From DQG towards DQG+T1+T2, one inequality at a time: the thiopyrylium ion (C₅H₅S⁺), (6e, 6o)

The model geometry is planar C2v, with these bond lengths in Å: C1–C2, C1–C5 1.39; C2–C3, C4–C5 1.37; C3–S, C4–S 1.69; C1–H1 1.08; C2–H2, C5–H5 1.08; C3–H3, C4–H4 1.08. Angles: C5–C1–C2 123°, C3–C2–C1 123°, H2–C2–C1 119°, H3–C3–C2 121°. H is the Coulomb Hamiltonian of 6 electrons in the 6 natural orbitals of a ¹A₁ CASSCF/6-31G solution, with 22 inner orbitals (13 a₁, 1 b₁, 8 b₂) kept full. This finite model is defined by its integrals in double precision, and its lower bounds say nothing about the continuum.

Orbitals (C2v labels; main atomic weights):
1 (b₁): π(C–C, C–S); C3/C4 2p 36%, S 3p 34%, C2/C5 2p 22%
2 (b₁): π(C1–C2, C1–C5); S 3p 37%, C1 2p 33%
3 (a₂): π(C2–C3, C4–C5); C3/C4 2p 57%, C2/C5 2p 43%
4 (b₁): π*(C–S); C3/C4 2p 38%, C1 2p 33%
5 (a₂): π*(C2–C3, C4–C5); C2/C5 2p 57%, C3/C4 2p 43%
6 (b₁): π*(C–C); C2/C5 2p 46%, C3/C4 2p 25%

The determinant Φ with occupations |222000⟩ lies at −589.3816 hartree. E is H's lowest singlet eigenvalue, in millihartree (mEh) from there, and −E will be called the correlation energy. Starting from the DQG lower bound, how much does each short violated inequality of type T1 or T2 buy?

Energy bounds are rounded outwards (lower ones down, upper ones up). The gaps and percentages that follow come from the printed numbers.

⟨H⟩ is linear in the one- and two-electron density matrices (the moments), so its minimum under conditions that every state obeys is a lower bound, here certified in interval arithmetic. The minimizing moments are called the optimum. With annihilators a, occupations n = a†a and their total N, ⟨B†B⟩ ≥ 0 for any linear combination B of monomials aa (D), a†a† (Q) or a†a (G). For aaa (T1) or a†aa (T2), the three-electron terms cancel in ⟨B†B + BB†⟩ ≥ 0. The moments are spin-invariant, and obey the sum rules ⟨X(N − 6)⟩ = ⟨XS_z⟩ = 0 for X = 1 or a†a.

Full CI (95 ¹A₁ functions) gives a state Ψ with the leading weights |222000⟩ 0.891, |211110⟩ 0.020, |202200⟩ 0.019, |220020⟩ 0.017, |121011⟩ 0.011, |112101⟩ 0.0074 and occupations 1.959, 1.914, 1.902, 0.100, 0.087, 0.039. Ψ proves E ≤ −72.787 and is numerically exact, so a lower bound's gap to that is its own slack. DQG gives E ≥ −85.67, a gap of 18% of the correlation energy, and DQG+T1+T2 gives E ≥ −73.314 (0.72%, in 1.0 s). Each step below finds a few monomials that expose a violation in the last optimum, imposes the condition on all their combinations (a small block of its matrix), and minimizes again. Progress is given as a share of the way from DQG to DQG+T1+T2. Moments are uncertified, and those of the DQG optimum include the occupations 1.946, 1.896, 1.885, 0.120, 0.102, 0.050.

Step 1. The optimum violates T2 on orbitals 1 [π(C–C, C–S)], 2 [π(C1–C2, C1–C5)] and 5 [π*(C2–C3, C4–C5)]. Take B₁ = a†₂↓a₅↑a₂↑ and B₂ = a†₂↓a₅↑a₁↑ (braces are anticommutators).
rounded mean of | Ψ | DQG
{B₁†, B₁} = n₂↑(1−n₂↓)n₅↑ + (1−n₂↑)n₂↓(1−n₅↑) = n₂↓ − n₂↑n₂↓ + n₂↑n₅↑ − n₂↓n₅↑ | 0.007 | 0.004
{B₂†, B₂} = n₁↑(1−n₂↓)n₅↑ + (1−n₁↑)n₂↓(1−n₅↑) | 0.011 | −0.002
{B₁†, B₂} = [(1−n₂↓)n₅↑ − n₂↓(1−n₅↑)]a†₂↑a₁↑ = −(n₂↓ − n₅↑)a†₂↑a₁↑ | −0.001 | −0.007
The last column's −0.002 for B₂ is already impossible, and the cross term makes it worse. For B = B₁ + B₂, ⟨B†B + BB†⟩ = 0.004 − 0.002 − 2×0.007 = −0.012, against 0.016 in Ψ. Then E ≥ −85.48, up by 0.19, and 1.5% of the way.

Step 2. The optimum violates T2 on orbitals 1 [π(C–C, C–S)], 3 [π(C2–C3, C4–C5)] and 4 [π*(C–S)]. Take B₁ = a†₁↓a₄↑a₃↑ and B₂ = a†₃↓a₄↑a₁↑.
rounded mean of | Ψ | after step 1
{B₁†, B₁} = (1−n₁↓)n₃↑n₄↑ + n₁↓(1−n₃↑)(1−n₄↑) = n₁↓ − n₁↓n₃↑ − n₁↓n₄↑ + n₃↑n₄↑ | 0.026 | 0.024
{B₂†, B₂} = n₁↑(1−n₃↓)n₄↑ + (1−n₁↑)n₃↓(1−n₄↑) | 0.012 | 0.002
{B₁†, B₂} = −[n₄↑ + (1−n₄↑)]a†₃↑a†₃↓a₁↓a₁↑ = −a†₃↑a†₃↓a₁↓a₁↑ | −0.011 | −0.015
In the last column the cross term's size exceeds the Cauchy–Schwarz limit √(0.024×0.002) = 0.007. For B = B₁ + 2B₂, ⟨B†B + BB†⟩ = 0.024 + 4×0.002 − 4×0.015 = −0.028, against 0.030 in Ψ. Then E ≥ −85.35, up by 0.13, and 2.6% of the way.

Step 3. The optimum violates T2 on orbitals 2 [π(C1–C2, C1–C5)], 5 [π*(C2–C3, C4–C5)] and 6 [π*(C–C)]. Take B₁ = a†₆↓a₅↑a₂↑ and B₂ = a†₅↓a₆↑a₂↑.
rounded mean of | Ψ | after step 2
{B₁†, B₁} = n₂↑n₅↑(1−n₆↓) + (1−n₂↑)(1−n₅↑)n₆↓ = n₆↓ + n₂↑n₅↑ − n₂↑n₆↓ − n₅↑n₆↓ | 0.0262 | 0.0215
{B₂†, B₂} = n₂↑(1−n₅↓)n₆↑ + (1−n₂↑)n₅↓(1−n₆↑) | 0.0078 | 0.0007
{B₁†, B₂} = −[n₂↑ + (1−n₂↑)]a†₅↑a†₅↓a₆↓a₆↑ = −a†₅↑a†₅↓a₆↓a₆↑ | −0.0087 | −0.0098
In the last column the cross term's size exceeds the Cauchy–Schwarz limit √(0.0215×0.0007) = 0.0039. For B = B₁ + 2B₂, ⟨B†B + BB†⟩ = 0.0215 + 4×0.0007 − 4×0.0098 = −0.0149, against 0.0226 in Ψ. Then E ≥ −85.29, up by 0.06, and 3.1% of the way.

Step 4. The optimum violates T2 on orbitals 1 [π(C–C, C–S)], 3 [π(C2–C3, C4–C5)], 4 [π*(C–S)], 5 [π*(C2–C3, C4–C5)] and 6 [π*(C–C)]. Take B₁ = a†₄↓a₅↑a₁↑, B₂ = a†₄↓a₆↑a₃↑ and B₃ = a†₄↓a₄↑a₃↑.
rounded mean of | Ψ | after step 3
{B₁†, B₁} = n₁↑(1−n₄↓)n₅↑ + (1−n₁↑)n₄↓(1−n₅↑) = n₄↓ − n₁↑n₄↓ + n₁↑n₅↑ − n₄↓n₅↑ | 0.0324 | 0.0303
{B₂†, B₂} = n₃↑(1−n₄↓)n₆↑ + (1−n₃↑)n₄↓(1−n₆↑) | 0.0139 | 0.0082
{B₃†, B₃} = n₃↑n₄↑(1−n₄↓) + (1−n₃↑)(1−n₄↑)n₄↓ | 0.0086 | 0.0063
{B₁†, B₂} = [(1−n₄↓) + n₄↓]a†₁↑a†₅↑a₆↑a₃↑ = a†₁↑a†₅↑a₆↑a₃↑ | −0.0103 | −0.0090
{B₁†, B₃} = [(1−n₄↓) + n₄↓]a†₁↑a†₅↑a₄↑a₃↑ = a†₁↑a†₅↑a₄↑a₃↑ | −0.0059 | −0.0066
{B₂†, B₃} = [n₃↑(1−n₄↓) − (1−n₃↑)n₄↓]a†₆↑a₄↑ = (n₃↑ − n₄↓)a†₆↑a₄↑ | −0.0024 | −0.0083
For B = B₁ + 2B₂ + 2B₃, the last column gives ⟨B†B + BB†⟩ = 0.0303 + 4×0.0082 + 4×0.0063 − 4×0.0090 − 4×0.0066 − 8×0.0083 = −0.0405, against 0.0384 in Ψ. Then E ≥ −85.02, up by 0.27, and 5.3% of the way.

Step 5. The optimum violates T2 on orbitals 1 [π(C–C, C–S)], 2 [π(C1–C2, C1–C5)], 3 [π(C2–C3, C4–C5)], 4 [π*(C–S)] and 5 [π*(C2–C3, C4–C5)]. Take B₁ = a†₂↓a₃↑a₁↑, B₂ = a†₄↓a₅↑a₁↑ and B₃ = a†₁↓a₃↑a₂↑, with {B₂†, B₃} = 0.
rounded mean of | Ψ | after step 4
{B₁†, B₁} = n₁↑(1−n₂↓)n₃↑ + (1−n₁↑)n₂↓(1−n₃↑) = n₂↓ − n₁↑n₂↓ + n₁↑n₃↑ − n₂↓n₃↑ | 0.0298 | 0.0315
{B₂†, B₂} = n₁↑(1−n₄↓)n₅↑ + (1−n₁↑)n₄↓(1−n₅↑) | 0.0324 | 0.0272
{B₃†, B₃} = (1−n₁↓)n₂↑n₃↑ + n₁↓(1−n₂↑)(1−n₃↑) | 0.0127 | 0.0117
{B₁†, B₂} = [n₁↑ + (1−n₁↑)]a†₃↑a†₄↓a₅↑a₂↓ = a†₃↑a†₄↓a₅↑a₂↓ | −0.0212 | −0.0269
{B₁†, B₃} = −[n₃↑ + (1−n₃↑)]a†₁↑a†₁↓a₂↓a₂↑ = −a†₁↑a†₁↓a₂↓a₂↑ | −0.0085 | −0.0136
For B = B₁ + B₂ + B₃, the last column gives ⟨B†B + BB†⟩ = 0.0315 + 0.0272 + 0.0117 − 2×0.0269 − 2×0.0136 = −0.0106, against 0.0155 in Ψ. Then E ≥ −84.90, up by 0.12, and 6.2% of the way.

Step 6. The optimum violates T2 on orbitals 3 [π(C2–C3, C4–C5)], 4 [π*(C–S)] and 5 [π*(C2–C3, C4–C5)]. Take B₁ = a†₃↓a₅↓a₄↑ and B₂ = a†₄↓a₅↓a₃↑.
rounded mean of | Ψ | after step 5
{B₁†, B₁} = (1−n₃↓)n₄↑n₅↓ + n₃↓(1−n₄↑)(1−n₅↓) = n₃↓ − n₃↓n₄↑ − n₃↓n₅↓ + n₄↑n₅↓ | 0.9055 | 0.9033
{B₂†, B₂} = n₃↑(1−n₄↓)n₅↓ + (1−n₃↑)n₄↓(1−n₅↓) | 0.0154 | 0.0067
{B₁†, B₂} = −[n₅↓ + (1−n₅↓)]a†₄↑a†₄↓a₃↓a₃↑ = −a†₄↑a†₄↓a₃↓a₃↑ | 0.0711 | 0.0878
In the last column the cross term's size exceeds the Cauchy–Schwarz limit √(0.9033×0.0067) = 0.0778. For B = B₁ − 8B₂, ⟨B†B + BB†⟩ = 0.9033 + 64×0.0067 − 16×0.0878 = −0.0727, against 0.7535 in Ψ. Then E ≥ −84.89, up by 0.01, and 6.3% of the way.

Step 7. The optimum violates T2 on orbitals 1 [π(C–C, C–S)], 2 [π(C1–C2, C1–C5)] and 5 [π*(C2–C3, C4–C5)]. Take B₁ = a†₁↓a₅↑a₂↑, B₂ = a†₁↓a₅↑a₁↑ and B₃ = a†₂↓a₅↑a₁↑.
rounded mean of | Ψ | after step 6
{B₁†, B₁} = (1−n₁↓)n₂↑n₅↑ + n₁↓(1−n₂↑)(1−n₅↑) = n₁↓ − n₁↓n₂↑ − n₁↓n₅↑ + n₂↑n₅↑ | 0.0291 | 0.0300
{B₂†, B₂} = n₁↑(1−n₁↓)n₅↑ + (1−n₁↑)n₁↓(1−n₅↑) | 0.0119 | 0.0116
{B₃†, B₃} = n₁↑(1−n₂↓)n₅↑ + (1−n₁↑)n₂↓(1−n₅↑) | 0.0106 | 0.0055
{B₁†, B₂} = [(1−n₁↓)n₅↑ − n₁↓(1−n₅↑)]a†₂↑a₁↑ = −(n₁↓ − n₅↑)a†₂↑a₁↑ | 0.0008 | −0.0013
{B₁†, B₃} = −[n₅↑ + (1−n₅↑)]a†₂↑a†₂↓a₁↓a₁↑ = −a†₂↑a†₂↓a₁↓a₁↑ | −0.0085 | −0.0117
{B₂†, B₃} = −[n₁↑n₅↑ − (1−n₁↑)(1−n₅↑)]a†₂↓a₁↓ = (1 − n₁↑ − n₅↑)a†₂↓a₁↓ | 0.0037 | 0.0087
For B = B₁ − B₂ + 2B₃, the last column gives ⟨B†B + BB†⟩ = 0.0300 + 0.0116 + 4×0.0055 + 2×0.0013 − 4×0.0117 − 4×0.0087 = −0.0154, against 0.0330 in Ψ. Then E ≥ −84.82, up by 0.07, and 6.9% of the way.

Step 8. The optimum violates T1 on orbitals 3 [π(C2–C3, C4–C5)], 4 [π*(C–S)], 5 [π*(C2–C3, C4–C5)] and 6 [π*(C–C)]. Take B₁ = a₆↓a₆↑a₅↑, B₂ = a₅↑a₄↓a₄↑ and B₃ = a₅↑a₃↓a₃↑.
rounded mean of | Ψ | after step 7
{B₁†, B₁} = n₅↑n₆↑n₆↓ + (1−n₅↑)(1−n₆↑)(1−n₆↓) = 1 − n₅↑ − n₆↑ − n₆↓ + n₅↑n₆↑ + n₅↑n₆↓ + n₆↑n₆↓ | 0.9323 | 0.9370
{B₂†, B₂} = n₄↑n₄↓n₅↑ + (1−n₄↑)(1−n₄↓)(1−n₅↑) | 0.9042 | 0.9021
{B₃†, B₃} = n₃↑n₃↓n₅↑ + (1−n₃↑)(1−n₃↓)(1−n₅↑) | 0.0124 | 0.0083
{B₁†, B₂} = [n₅↑ + (1−n₅↑)]a†₆↑a†₆↓a₄↓a₄↑ = a†₆↑a†₆↓a₄↓a₄↑ | 0.0087 | 0.0147
{B₁†, B₃} = [n₅↑ + (1−n₅↑)]a†₆↑a†₆↓a₃↓a₃↑ = a†₆↑a†₆↓a₃↓a₃↑ | −0.0409 | −0.0510
{B₂†, B₃} = [n₅↑ + (1−n₅↑)]a†₄↑a†₄↓a₃↓a₃↑ = a†₄↑a†₄↓a₃↓a₃↑ | −0.0711 | −0.0867
For B = B₁ + B₂ + 12B₃, the last column gives ⟨B†B + BB†⟩ = 0.9370 + 0.9021 + 144×0.0083 + 2×0.0147 − 24×0.0510 − 24×0.0867 = −0.2411, against 0.9515 in Ψ. Then E ≥ −84.77, up by 0.05, and 7.3% of the way.

Some later steps, taken in the same way:
step | type | the block's lowest eigenvalue | E ≥ | of the way | gap over −E
10 | T2 | −0.0021 | −84.66 | 8.2% | 16%
15 | T1 | −0.0015 | −83.80 | 15% | 15%
20 | T1 | −0.0015 | −83.24 | 20% | 14%
30 | T1 | −0.00097 | −82.72 | 24% | 14%
40 | T1 | −0.000087 | −82.60 | 25% | 13%

At step 10, withdrawing the block of step 1, 2, 3, 4, 5, 6, 7 or 8 would cost under 0.01, under 0.01, under 0.01, 0.31, 0.04, under 0.01, 0.05 or 0.01 mEh. After step 40, the whole matrices still have an eigenvalue of −0.014 in T1 and −0.017 in T2.